Two electrons in a prolate quantum dot

Two electrons in a trap with frequencies 3, 3 and 1 have the relative Hamiltonian H = p² + ¼[9(x² + y²) + z²] + λ/r on ℝ³, in oscillator units, with λ = 6. E₁ ≤ E₂ ≤ … are its singlet levels that are even in z, with angular momentum 0 about that axis.

Bounds, including ρ, are rounded outwards (lower ones down, upper ones up). Gaps come from the printed numbers.

At λ = 0, the levels (i + ½) + 3(j + 1), with i even and j = 0, 2, …, begin with 3.5 at (0, 0), 5.5 at (2, 0), 7.5 at (4, 0), 9.5 at (0, 2), 9.5 at (6, 0) and 11.5 at (2, 2). The tangent 6/r ≥ 9/2.33 − 3r²/2.33³ takes 0.94867 off each squared trap frequency, leaving modes 0.2266 and 2.8375. So E₁ ≥ 6.813 from 3.8627 + 0.5 × 0.2266 + 1 × 2.8375 and E₂ ≥ 7.266 from 3.8627 + 2.5 × 0.2266 + 1 × 2.8375.

Trial functions are rᵏ Y(l, m = 0) exp(−0.425r²), with θ the angle from the z axis and |l| ≤ k ≤ D. H sends rᵏ to [l(l + 1) − k(k + 1)]rᵏ⁻² + λrᵏ⁻¹ + (1.7k + 2.55)rᵏ + (1.5275 − 2 cos²θ)rᵏ⁺², and between l = 0, 2 and 4, cos²θ has diagonal 1/3, 11/21, 39/77 and couplings √(4/45) and √(16/245).

Levels rise with λ, and if Eₙ₊₁ ≥ ρ, a state with mean η < ρ and variance σ² proves Eₙ ≥ η − σ²/(ρ − η). So start from E₆ ≥ 11.5, and raise λ while the Ritz value of E₅ (D = 28) stays under that.
λ | Ritz values just below η | η − σ²/(ρ − η) | from here on
2.6 | 5.77, 7.19, 8.82, 10.60 | 11.4609 − (6.0×10⁻⁷)/(11.5 − 11.4609) | E₅ ≥ 11.46
4.5 | 6.87, 8.35, 9.81 | 11.4123 − (4.6×10⁻⁶)/(11.46 − 11.4123) | E₄ ≥ 11.412

At λ = 6, take ρ = 11.412. On the lowest three Ritz vectors, each negative eigenvalue μ of H − ρ against (H − ρ)² gives one of Lehmann's lower bounds ρ + 1/μ, from E₃ down. E₁'s gap is relative to its Coulomb shift 4.09.
D | functions | E₃ | E₂ | E₁ | σ² for E₁ | gap | time
4 | 9 | [9.03, 12.82] | [7.30, 10.07] | ≤ 7.829 | 1.2 | – | 10 ms
6 | 16 | [9.30, 11.52] | [7.56, 9.50] | ≤ 7.650 | 0.47 | – | 10 ms
8 | 25 | [9.37, 10.97] | [7.61, 9.26] | [5.51, 7.61] | 0.13 | 51% | 20 ms
12 | 49 | [10.08, 10.63] | [9.094, 9.151] | [7.5893, 7.5910] | 0.0052 | 0.042% | 30 ms
16 | 81 | [10.555, 10.594] | [9.1437, 9.1452] | [7.590680, 7.590710] | 0.00011 | 0.00073% | 50 ms
24 | 169 | [10.592113, 10.592146] | [9.14502313, 9.14502370] | [7.590705711, 7.590705718] | 2.3×10⁻⁸ | 1.7×10⁻⁷% | 0.13 s
Neither 5.5 nor 7.266 could have served as Temple's ρ for E₁. E₁'s trial state has weights 0.3296, 0.4818, 0.1525, 0.0306, 0.0048, 0.0007 in l = 0, 2, 4, 6, 8, 10, and under 0.0001 in each other l.